A massless particle in a sum of two powers in two dimensions: local-energy bounds for a nonlocal operator

In the continuum in two dimensions (ħ = c = 1), H = |p| + V(r), where |p| = √(−∇²) and V = r² + 0.2r^(3/2). Bound the lowest level E for m = 0, |m| = 1 and |m| = 3. Gaps are relative to the kinetic energy.

Bounds are rounded outwards (lower ones down, upper ones up). Gaps come from the printed numbers.

Dividing out r^|m| turns each sector into the radial problem in D = 2 + 2|m| dimensions. The kernel of |p| is negative off the diagonal, so Barta's inequality survives: E ≥ inf L, with L = V + (|p|ψ)/ψ, for any positive ψ. Take ψ = z^h Q(z), with z = a²/(a² + r²), h = (D + 1)/2 and a polynomial Q. Since z^h is the Poisson kernel, |p| acts on it by a derivative in a, and further derivatives give |p|z^(h+j) = z^h Tⱼ(z)/a, with T₀ = 2hz − 1 and Tⱼ₊₁ = Tⱼ + [Tⱼ/2 − (1 − z)(hTⱼ + zTⱼ′)]/(h + j). For each number of terms, a is chosen anew and linear programs choose Q, which is rounded to integers, and interval arithmetic proves each infimum. The tables show L at a few radii, the Ritz upper bound from the same functions, and the gap between the two bounds.

For m = 0, D = 2, and the recursion starts with T₀ = −1 + 3z, T₁ = −1/3 − 2z + 5z², T₂ = −1/5 − 3z/5 − 3z² + 7z³ and T₃ = −1/7 − 12z/35 − 6z²/7 − 4z³ + 9z⁴.
- a = 1.2 and Q = 1 give L = V + (−5 + 15z)/6 ≥ 1.61, tightest at r ≈ 0.54. This ψ has ⟨|p|⟩ = 5/6 and ⟨V⟩ ≈ 1.6590.
- a = 1.5 and Q = 1 + 2928z give L = V + (−1954 − 11706z + 29280z²)/(3Q) ≥ 1.73, tightest at r ≈ 0.61.
- a = 2 and Q = 8 − 35z + 46z² give L = V + (−83 + 996z − 4695z² + 4830z³)/(30Q) ≥ 1.838, tightest at r ≈ 0 and 0.80.
- a = 2 and Q = 14 − 65z + 87z² + 12z³ give L = V + (−1202 + 12147z − 62610z² + 58905z³ + 11340z⁴)/(210Q) ≥ 1.841, tightest at r ≈ 0.74.
- a = 1.5 and Q = 100 − 903z + 3097z² − 1468z³ − 757z⁴ + 564z⁵ give L ≥ 1.8512, tightest at r ≈ 0, 0.49 and 1.1.
terms | L(0.12) | L(0.4) | L(0.8) | L(1.5) | L(4) | lower | upper | gap | lower bound's time
1 | 1.66 | 1.63 | 1.68 | 2.76 | 16.97 | 1.61 | 2.493 | 72% | 6 ms
2 | 1.78 | 1.75 | 1.76 | 2.51 | 14.88 | 1.73 | 1.884 | 13% | 0.1 s
3 | 1.843 | 1.846 | 1.840 | 1.848 | 17.21 | 1.838 | 1.8662 | 2.3% | 0.2 s
4 | 1.847 | 1.848 | 1.842 | 1.881 | 16.78 | 1.841 | 1.8541 | 1.1% | 0.2 s
6 | 1.8539 | 1.8516 | 1.8526 | 1.8654 | 13.30 | 1.8512 | 1.85372 | 0.21% | 0.4 s
With up to eight terms Ritz reaches 1.85371, which leaves a gap of 0.21% of the kinetic energy, itself about 1.22.

For |m| = 1, D = 4, and the recursion starts with T₀ = −1 + 5z, T₁ = −1/5 − 2z + 7z², T₂ = −3/35 − 3z/7 − 3z² + 9z³ and T₃ = −1/21 − 4z/21 − 2z²/3 − 4z³ + 11z⁴.
- a = 1.2 and Q = 1 give L = V + (−5 + 25z)/6 ≥ 2.81, tightest at r ≈ 0.91. This ψ has ⟨|p|⟩ = 5/3 and ⟨V⟩ ≈ 1.6795.
- a = 1.5 and Q = 1 + 3369z give L = V + (−6748 − 67330z + 235830z²)/(15Q) ≥ 2.89, tightest at r ≈ 0.92.
- a = 2 and Q = 11 − 54z + 74z² give L = V + (−229 + 4595z − 21000z² + 23310z³)/(70Q) ≥ 3.028, tightest at r ≈ 0.92 and 2.1.
- a = 1.5 and Q = 183 − 1697z + 5699z² − 6514z³ + 3228z⁴ − 579z⁵ give L ≥ 3.0462, tightest at r ≈ 0.56 and 1.1.
- With four terms the search removed under 15% of the error, so no bound is listed.
terms | L(0.15) | L(0.5) | L(1) | L(2) | L(5) | lower | upper | gap | lower bound's time
1 | 3.30 | 3.04 | 2.83 | 4.84 | 26.63 | 2.81 | 3.347 | 27% | 7 ms
2 | 3.19 | 3.04 | 2.90 | 4.54 | 24.68 | 2.89 | 3.070 | 9.0% | 0.1 s
3 | 3.079 | 3.057 | 3.030 | 3.036 | 27.43 | 3.028 | 3.0635 | 1.8% | 0.2 s
6 | 3.0510 | 3.0466 | 3.0465 | 3.0499 | 27.13 | 3.0462 | 3.04997 | 0.19% | 0.4 s
With up to eight terms Ritz reaches 3.04992, which leaves a gap of 0.19% of the kinetic energy, itself about 2.00.

For |m| = 3, D = 8, and the recursion starts with T₀ = −1 + 9z, T₁ = −1/9 − 2z + 11z², T₂ = −1/33 − 3z/11 − 3z² + 13z³ and T₃ = −5/429 − 12z/143 − 6z²/13 − 4z³ + 15z⁴.
- a = 1.5 and Q = 1 give L = V + (−2 + 18z)/3 ≥ 4.67, tightest at r ≈ 1.1. This ψ has ⟨|p|⟩ = 8/3 and ⟨V⟩ ≈ 2.6006.
- a = 1.2 and Q = 3 − 2z give L = V + (−125 + 1395z − 990z²)/(54Q) ≥ 4.71, tightest at r ≈ 1.2.
- a = 2 and Q = 3 − 17z + 26z² give L = V + (−188 + 5337z − 26235z² + 33462z³)/(198Q) ≥ 4.865, tightest at r ≈ 1.2.
- a = 2 and Q = 5 − 26z + 42z² − 16z³ give L = V + (−4115 + 111825z − 520740z² + 785070z³ − 308880z⁴)/(2574Q) ≥ 4.9, tightest at r ≈ 1.0.
- a = 2.5 and Q = 1918 − 17887z + 65184z² − 113957z³ + 91464z⁴ − 22624z⁵ give L ≥ 4.91805, tightest at r ≈ 0 and 1.1.
terms | L(0.25) | L(0.6) | L(1.5) | L(3) | L(6) | lower | upper | gap | lower bound's time
1 | 5.26 | 4.96 | 4.95 | 10.57 | 38.63 | 4.67 | 5.268 | 18% | 7 ms
2 | 5.26 | 5.18 | 4.86 | 10.37 | 38.48 | 4.71 | 5.024 | 9.7% | 0.1 s
3 | 5.185 | 5.057 | 4.904 | 8.839 | 39.32 | 4.865 | 4.9266 | 1.9% | 0.2 s
4 | 4.918 | 4.915 | 4.927 | 10.871 | 39.30 | 4.9 | 4.9243 | 0.75% | 0.2 s
6 | 4.92740 | 4.92757 | 4.92057 | 4.9406 | 39.61 | 4.91805 | 4.92093 | 0.089% | 1 s
With up to eight terms Ritz reaches 4.92077, which leaves a gap of 0.084% of the kinetic energy, itself about 3.24.

The step from m = 0 to |m| = 1 is between 1.1924 and 1.1988.